Glauber dynamics of the Ising antiferromagnet in a field on the kagome lattice

Every site of the kagome lattice (each site has 4 neighbours) has a spin + or −. A configuration's weight has a factor 2/3 per bond with equal spins and 3 per +. At rate 1 each site is redrawn given the rest. Bound the generator's least nonzero decay rate Δ, for all large periodic systems whose sides are multiples of 6 cells.

All bounds and ranges are rounded outwards (lower limits down, upper ones up). The percentage width comes from the printed bounds.

Dobrushin's bound. A one-site difference between two coupled copies heals at rate 1. It spreads to a neighbour no faster than its influence, the total variation by which it changes that neighbour's law. So Δ ≥ 1 − Σ influence. Throughout, outside neighbours are treated as independent, even if shared or adjacent, which only adds cases. A site's law, as one neighbour (the partner) changes, with one row for each value of its odds:
other neighbours | odds +:− without the partner | P(+) if the partner is +, − | influence
+++ | 8:9 | 16/43, 4/7 | 60/301
++− | 2:1 | 4/7, 3/4 | 5/28
+−− | 9:2 | 3/4, 27/31 | 15/124
−−− | 81:8 | 27/31, 243/259 | 540/8029
Here 1 − (4·60/301) gives Δ ≥ 61/301.

Pairs. Minus the generator is a sum H of projectors hₓ = 1 − (conditional average over site x), which commute unless adjacent, so H² ≥ H + Σ{h,h′} over bonds. Also {h,h′} ≥ −c(h + h′), with c the two sites' maximal correlation given the rest. The largest distinct values:
their odds without each other | joint weights | c²
8:9, 8:9 | [[64,108], [108,81]] | 6480²/(172·189·172·189) = 3600/90601
So the largest c equals the largest influence, and this gains nothing on Dobrushin.

The coefficient of h may depend on the other sites, which h leaves alone. An exact check shows {h,h′} + ah + a′h′ ≥ 0 with these a, listed by the site's odds without its partner, for partner +, −:
8:9 → 0.18, 0.23; 9:2 → 0.11, 0.21; 81:8 → 0.06, 0.18; 2:1 → 0.16, 0.24
Over its bonds, a site's a add up to 4·0.18 = 0.72 amid ++++; 0.23 + 3·0.16 = 0.71 amid +++−; 2·0.11 + 2·0.24 = 0.7 amid ++−−; 3·0.21 + 0.06 = 0.69 amid +−−−; 4·0.18 = 0.72 amid −−−−. The largest possible sum is 0.72, so Δ ≥ 0.28.

Clusters. A semidefinite program shares the products in H² among the bonds and the connected sets of k sites, so that each set's Σb{h,h′} + Σah is ≥ 0 for every boundary. Then Δ ≥ 1 − Σa, summed over the sets that contain a site.
k | shapes | boundary cases | Δ ≥ (each a constant) | Δ ≥ (each a depends on the neighbours) | unknowns in the latter | seconds
2 | 1 | 10 | 0.202 | 0.315 | 8 | 0.03
3 | 2 | 50 | 0.606 | 0.630 | 37 | 0.1
4 | 2 | 136 | 0.608 | 0.634 | 68 | 1
5 | 4 | 517 | 0.620 | 0.645 | 154 | 25
Without the positive products of non-neighbours, k = 5 gives 0.642.

Upper bound. Δ ≤ ⟨H²⟩/⟨H⟩ for any test function. Take Σεₓuₓ, with u = 1, −1 on +, − and ε having phases in multiples of π/3 whose differences have mean cosine −1/2 (averaging over the pattern's symmetric images gives every such bond that mean). With dₓ = hₓuₓ, the ratio is 1 + 2Σ_bonds Re(ε*ε′)⟨dd′⟩/Σ_sites |ε|²⟨d²⟩. Each average lies between its extremes over all boundary conditions of a surrounding patch:
patch | ⟨d²⟩ | ⟨dd′⟩ | Δ ≤
7 sites (0.01 s) | 0.748 to 0.912 | 0.115 to 0.169 | 0.748
10 sites (0.01 s) | 0.764 to 0.889 | 0.12 to 0.16 | 0.731
14 sites (0.03 s) | 0.789 to 0.851 | 0.124 to 0.15 | 0.709
20 sites (0.4 s) | 0.808 to 0.842 | 0.13 to 0.143 | 0.692
Per cell, the last is 1 + (−6·0.13)/(3·0.842). So 0.645 ≤ Δ ≤ 0.692, a width of 6.8% of the upper bound.